The order of the low levels of two electrons on charges 2 and 3/2 at R = 2.5 bohr

Two electrons move in the continuum around fixed point charges: X(1) and X(2) are a distance R apart, where R = 2.5. In atomic units Ĥ = h₁ + h₂ + 1/r₁₂, with h = −∇²/2 − 2/r_X(1) − (3/2)/r_X(2). Energies omit the Coulomb energy among the centres, 3/2.5 = 1.2. The point group is C∞v, of whose rotations about the z axis only multiples of 45° are used to sort the states. Levels are numbered 1¹Σ⁺, 2¹Σ⁺, … in each sector. How much of their order can be proved?

Bounds are rounded outwards (lower ones down, upper ones up). Gaps come from the printed numbers.

The states of h below −0.305 are counted by the eigenvalues above 1 of its Birman–Schwinger kernel. Expanding that in 1300 Sturmians, with a bound on the rest, shows that eigenvalue number 30 is at most 0.974, so there are only 29: 9×σ + 6×π + 3×δ + φ. Gaussian orbitals |i⟩ approximate those, and 4×σ + 2×π more allow for correlation. Bounds on their residuals prove h ≥ Σ eᵢ|i⟩⟨i| − 0.305(1 − P), where P projects on all 37. These are the main ones used below, with their radius about the centre of charge, their mean inverse distance from each kind of centre (which shows where they sit) and their e:

orbital | √⟨r²⟩ | ⟨1/r_X(1)⟩ | ⟨1/r_X(2)⟩ | e
1σ | 1.32 | 1.96 | 0.43 | −2.6152
2σ | 1.70 | 0.50 | 1.50 | −1.9067
1π | 2.31 | 0.53 | 0.43 | −1.0512
3σ | 2.31 | 0.59 | 0.61 | −0.9012
4σ | 3.2 | 0.53 | 0.30 | −0.8892
5σ | 3.9 | 0.31 | 0.44 | −0.7185

Without repulsion a configuration has its bare energy, the sum of its e. A state with an electron outside P is only known to lie above −2.6152 − 0.305 = −2.9202, a ceiling on every bound from these orbitals. Bazley's projection restores part of the repulsion: by Cauchy–Schwarz, 1/r₁₂ is at least the operator that is (Q r₁₂ Q)⁻¹ on a set Q of configurations and 0 elsewhere, so that replacement lowers every level. Here Q holds all 1369 products, and the true Ĥ in the same space gives upper bounds (18 s). Each gap is relative to the level's distance below the one-electron ion at −2.614.

level | leading configuration (uncertified) | its bare energy | lower | upper | gap
1¹Σ⁺ | (1σ)² 61% | −2.6152 − 2.6152 = −5.2304 | −4.301 | −4.259 | 2.6%
1³Σ⁺ | 1σ 2σ 99% | −2.6152 − 1.9067 = −4.5219 | −4.112 | −4.107 | 0.33%
2¹Σ⁺ | 1σ 2σ 60% | −2.6152 − 1.9067 = −4.5219 | −3.975 | −3.921 | 4.1%
1³Π | 1σ 1π 89% | −2.6152 − 1.0512 = −3.6664 | −3.243 | −3.234 | 1.5%
1¹Π | 1σ 1π 81% | −2.6152 − 1.0512 = −3.6664 | −3.220 | −3.206 | 2.4%
2³Σ⁺ | 1σ 4σ 70% | −2.6152 − 0.8892 = −3.5044 | −3.149 | −3.142 | 1.3%
3¹Σ⁺ | 1σ 4σ 45% | −2.6152 − 0.8892 = −3.5044 | −3.135 | −3.125 | 2.0%
3³Σ⁺ | 1σ 3σ 61% | −2.6152 − 0.9012 = −3.5164 | −3.103 | −3.091 | 2.5%
4¹Σ⁺ | 1σ 3σ 50% | −2.6152 − 0.9012 = −3.5164 | −3.065 | −3.036 | 6.9%
5¹Σ⁺ | 1σ 4σ 26% | −2.6152 − 0.8892 = −3.5044 | −3.044 | −3.015 | 7.2%
4³Σ⁺ | 1σ 5σ 48% | −2.6152 − 0.7185 = −3.3337 | −3.043 | −3.033 | 2.4%

The same calculation puts every other level at −3.014 or above, so exactly 5·1 + 1·2 + 4·3 + 1·6 = 25 states lie lower, counting each level's spin and spatial degeneracy. The proved order is 1¹Σ⁺ < 1³Σ⁺ < 2¹Σ⁺ < 1³Π < 1¹Π < 2³Σ⁺ < 3¹Σ⁺ < 3³Σ⁺ < {4¹Σ⁺, 5¹Σ⁺, 4³Σ⁺}, with overlapping enclosures in braces.

Separate Temple–Lehmann bounds with correlated Gaussians narrow 1¹Σ⁺ to [−4.2634568, −4.2634239], 1³Σ⁺ to [−4.10793355, −4.10792793] and 1³Π to [−3.236830, −3.236582].

Where one configuration makes up at least half of both a triplet and a singlet of the same symmetry, the best of these enclosures test Hund's rule. The means are those of the pure configuration in each spin:

configuration | levels | ⟨r₁₂⟩ | ⟨1/r₁₂⟩ | singlet − triplet | lower level
1σ 2σ | 1³Σ⁺, 2¹Σ⁺ | 2.59, 2.42 | 0.424, 0.528 | [0.13292793, 0.18693355] | triplet
1σ 1π | 1³Π, 1¹Π | 2.47, 2.31 | 0.480, 0.559 | [0.016582, 0.030830] | triplet
1σ 3σ | 3³Σ⁺, 4¹Σ⁺ | 2.54, 2.43 | 0.481, 0.593 | [0.026, 0.067] | triplet